Weighted clusters for the spin-1 bilinear-biquadratic model on a five-coordinated tetragonal net, J = (−1, −1, −1), b = 4

Spins 1 sit on an infinite five-coordinated tetragonal net. Its 3D cell has eight sites (A1 to A8), and A7(1,1,0) is A7 shifted by (1,1,0) cells. Each cell's 20 bonds form three symmetry classes:
class 1, J₁ = −1: A1–A3, A1–A4, A2–A7(1,1,0), A2–A8(1,0,−1), A3–A5, A4–A5, A6–A7, A6–A8(0,−1,−1) (making squares)
class 2, J₂ = −1: A1–A3(0,1,0), A1–A4(1,0,−1), A2–A7(1,0,0), A2–A8, A3–A5(1,0,0), A4–A5(0,1,1), A6–A7(1,0,0), A6–A8 (making squares)
class 3, J₃ = −1: A1–A2, A3–A7(1,0,1), A4–A8(0,0,1), A5–A6 (making dimers)
H = Σ J [Sᵢ·Sⱼ + b (Sᵢ·Sⱼ)²] counts each bond once, with b = 4 and ħ = 1. Bound the ground-state energy per site, e.

Bounds are rounded outwards (lower ones down, upper ones up), and a tiny safety margin can shift even round values. Gaps and percentages come from the printed numbers.

Let c₁, c₂, c₃ be the means of ⟨S·S⟩ over each class and q₁, q₂, q₃ those of ⟨(S·S)²⟩ over each class. Then e = −c₁ − c₂ − 0.5 c₃ − 4q₁ − 4q₂ − 2q₃. One bond has S·S = −2, −1, 1 at total spin 0, 1, 2, with levels −14, −3, −5. Term by term, e ≥ −(5/2) × 14 = −35.0000.

Any state bounds e from above. These repeat a unit along the given cell vectors, perhaps with commuting or disjoint gates on top, so that interval arithmetic can evaluate them on the infinite lattice.
optimized unit | repeated by | e ≤
eight unentangled spins | (1,0,0) (0,1,0) (0,0,1) | −20 + 10⁻⁶
one 10-site, one 8-site and one 6-site cluster | (1,0,0) (0,3,1) (0,0,1) | −20.7010
one 10-site, one 8-site and one 6-site cluster joined by seven 3-site and one 2-site gate | (1,0,0) (0,3,1) (0,0,1) | −21.0648

For Anderson's cluster bound, spread one cell's total couplings, −8 for c₁, −8 for c₂, −4 for c₃, −32 for q₁, −32 for q₂ and −16 for q₃, over the matching terms in a cluster, to make an operator W. Averaged over its symmetry copies, ⟨W⟩ = 8e in the ground state, so e ≥ λ/8 for its lowest eigenvalue λ. The weights can be tuned, and other terms added with weights that cancel over equivalent places, since neither changes that average. These are four of 28 clusters tried with tuned weights, each the best trade-off of bound and simplicity in its size range, except III, picked as a weaker contrast:
I, A1 with its five neighbours and one further site: A1, A2, A3, A4, A5, A3(0,1,0), A4(1,0,−1)
II, A1 with its five neighbours and two further sites: A1, A2, A3(0,1,0), A4(1,0,−1), A3, A4, A8, A7(1,0,0)
III, a hexagon with two of its 16 neighbours: A1, A2, A8, A6, A5, A3, A7(1,0,0), A4
IV, a class-3 bond with its eight neighbours: A1, A2, A8, A3(0,1,0), A7(1,0,0), A4(1,0,−1), A3, A4, A7(1,1,0), A8(1,0,−1)

The table has certified lower bounds on e, with the number of free weights in brackets. The gap is from a row's best bound to the best trial state's energy, relative to 7.7315, that state's depth below the infinite-temperature energy −40/3.
cluster | sites | bonds by class | equal weights | tuned weights | added pair terms | added four-site terms | gap | seconds
I | 7 | 4+2+1 | −23.6999 | −22.8420 (2) | −22.7123 (4) | none free | 21% | 0.2
II | 8 | 2+4+1 | −23.3365 | −22.8323 (2) | −22.6840 (6) | −22.6840 (14) | 21% | 0.8
III | 8 | 4+4+2 | −24.6570 | none free | −24.6102 (4) | none free | 46% | 0.4
IV | 10 | 4+4+1 | −22.5691 | none free | none free | not run | 19% | 2
The 7 sites of I beat the 8 of III by 1.8979.

Number the sites of IV from 1 to 10. Equal weights put −2 for c₁ on 1–7, 1–8, 2–9, 2–10; −2 for c₂ on 1–4, 1–6, 2–3, 2–5; −4 for c₃ on 1–2; −8 for q₁ on 1–7, 1–8, 2–9, 2–10; −8 for q₂ on 1–4, 1–6, 2–3, 2–5; −16 for q₃ on 1–2. For total Sᶻ = 0, 1, 2, 3, 4, W's lowest levels are −180.5523, −179.4688, −179.4688, −176.7488, −176.7488, and no other sector goes below the least of them. Interval Cholesky factorization proves W ≥ −180.5523, so e ≥ −22.5691.

So −22.5691 ≤ e ≤ −21.0648, which is 1.0648 to 2.5691 below the unentangled state's −20.
uncertified mean | optimum of cluster IV | best trial state | difference × coefficient in e
c₁ | −0.4494 | −0.2710 | −0.1784
c₂ | −0.4494 | −0.2565 | −0.1929
c₃ | −0.5075 | −0.3041 | −0.1017
q₁ | 2.3854 | 2.1734 | 0.8480
q₂ | 2.3854 | 2.1582 | 0.9088
q₃ | 2.3192 | 2.2091 | 0.2202
The last column adds up to 1.5040, which differs from cluster IV's gap of 1.5043 owing to rounding.

Retuning cluster II, without added terms, at other values of b gives these bounds, beside some of its uncertified means:
b | e ≥ | q₁ | q₂ | q₃
1 | −5.0001 | 1.79 | 1.79 | 1.79
2 | −10.8867 | 2.44 | 2.35 | 2.32
3 | −16.8522 | 2.45 | 2.35 | 2.35
5 | −28.8181 | 2.44 | 2.36 | 2.38
6 | −34.8068 | 2.44 | 2.36 | 2.39
8 | −46.7887 | 2.43 | 2.36 | 2.39
Used as a trial state at another b, the original ground state has energy e + (−q₁ − q₂ − 0.5 q₃)(b − 4), which can't be below that row's bound. Since e ≤ −21.0648, b = 8 gives q₁ + q₂ + 0.5 q₃ ≤ (−46.7887 + 21.0648)/(−4) ≤ 6.431 and b = 1 gives q₁ + q₂ + 0.5 q₃ ≥ (−5.0001 + 21.0648)/3 ≥ 5.354.